Is there a gap in a qutrit chain with the moves 02 ↔ 20, 11 ↔ 21 and 12 ↔ 22?

Each site of an infinite chain has the states |0⟩, |1⟩, |2⟩, and H = Σhᵢ, where hᵢ acts on 2 consecutive sites as P₁ + P₂ + P₃ + (1/2)P₄, with orthogonal projectors on
P₁: 2|02⟩ − |20⟩
P₂: 2|11⟩ − |21⟩
P₃: |12⟩ − 2|22⟩
P₄: the span of |01⟩, |10⟩
Bound Δ, the infimum of the positive spectrum over all finite defects and domain walls between zero-energy states.

All bounds are rounded outwards (lower ones down, upper ones up). The percentage width comes from the printed bounds, as does the percentage after “at least”, which is rounded down.

The moves conserve the count N(1) + N(2). Up to period 3, the repeating pattern on which no term acts is 0.

Upper bounds. H maps a finite defect in such patterns only to other shapes and positions of it, and any positive level among these is at least Δ (z is the Bloch phase per step, tried at ±1). A search of hundreds of defects for low levels gave these examples:
- …000 1 000… cannot move. On it H = 1.
- …000 2 000… only hops, in steps of 1. On it 5H = 5 − 2z − 2z⁻¹. At z = 1 this is 1/5.

On 3 sites, h₁+h₂ splits the strings on which it acts into connected classes:
001 (and 1 more with this spectrum): 1/2
002 020 200: [[4,−2,0], [−2,5,−2], [0,−2,1]]/5, eigenvalues 0, 3/5, 7/5
010 (and 1 more with this spectrum): 1
011 021 201: [[13,−4,0], [−4,10,−4], [0,−4,7]]/10, characteristic polynomial (x − 1)(100x² − 200x + 59), eigenvalues (10 − √41)/10, 1, (10 + √41)/10
012 022 102 120 202 220: [[7,−4,0,0,0,0], [−4,16,0,0,−4,0], [0,0,13,−4,0,0], [0,0,−4,4,0,−4], [0,−4,0,0,10,−4], [0,0,0,−4,−4,10]]/10, characteristic polynomial 2500x⁶ − 15000x⁵ + 34375x⁴ − 37500x³ + 19611x² − 4222x + 184, eigenvalues 0.0572, 0.474, 0.709, 1.29, …
110 210: [[13,−4], [−4,7]]/10, eigenvalues 1/2, 3/2
111 121 211 221 (and 1 more with this spectrum): [[8,−2,−2,0], [−2,2,0,−2], [−2,0,5,−2], [0,−2,−2,5]]/5, characteristic polynomial 625x⁴ − 2500x³ + 3125x² − 1250x + 36, eigenvalues 0.0312, 0.752, 1.25, 1.97

Lower bounds. Let εₘ be the least nonzero level of m consecutive terms with open ends. Terms more than 1 apart commute, so their products are ≥ 0, and ‖h‖ ≤ 1. Squaring the block and adding its translates, as Knabe did, then gives Δ ≥ (mεₘ − 1)/(m − 1), which no length below makes positive. More flexibly, a semidefinite program makes Σᵢⱼhᵢhⱼ/(m − |i − j|) − γΣhᵢ/m + Y⊗1 − 1⊗Y ≥ 0 on the block, where Y acts on the excited states of m − 1 terms, within each class of strings that they connect. Over all translates Y cancels and only distant products are missing, so H² ≥ γH and Δ ≥ γ.
m | largest matrix | εₘ ≥ | in the class of | unknowns in Y | γ | seconds
2 | 6 | 0.0311 | 111 | 5 | fails (≈ −0.94) | 0.03
3 | 16 | 0.0615 | 0012 | 57 | 0.164 | 0.1
4 | 40 | 0.0617 | 00012 | 386 | 0.199999 | 0.3
5 | 120 | 0.0617 | 000012 | – | not run | 0.08
6 | 336 | 0.0617 | 0000012 | – | not run | 0.3

What mattered at m = 4. Each version of that inequality is limited by a worst block state (uncertified), whose products at distance 0, 1, … add up to about the best γ, in units of its energy. With Y = 0 it has 16, 34, 34, 16% of its energy on successive terms (averaged over degenerate states), whereas Y forces equal shares.
version | % of its energy in the leading parts of h | products by distance | γ
Y = 0 | P₂: 50, P₃: 50 | 1.000, −1.209, 0.024, 0.016 | none
no products beyond distance 1 | P₂: 50, P₃: 50 | 1.000, −0.882 | 0.118
full | P₁: 100 | 1.000, −0.800, ≈0, ≈0 | 0.199999

So 0.199999 ≤ Δ ≤ 1/5, a width of under 0.001% of the upper bound. The level ε₆ ≤ 0.0618, with 59, 37, 4, <1, ≈0, ≈0% of its energy on successive terms, lies at least 69% below Δ: the ends put it inside the bulk gap.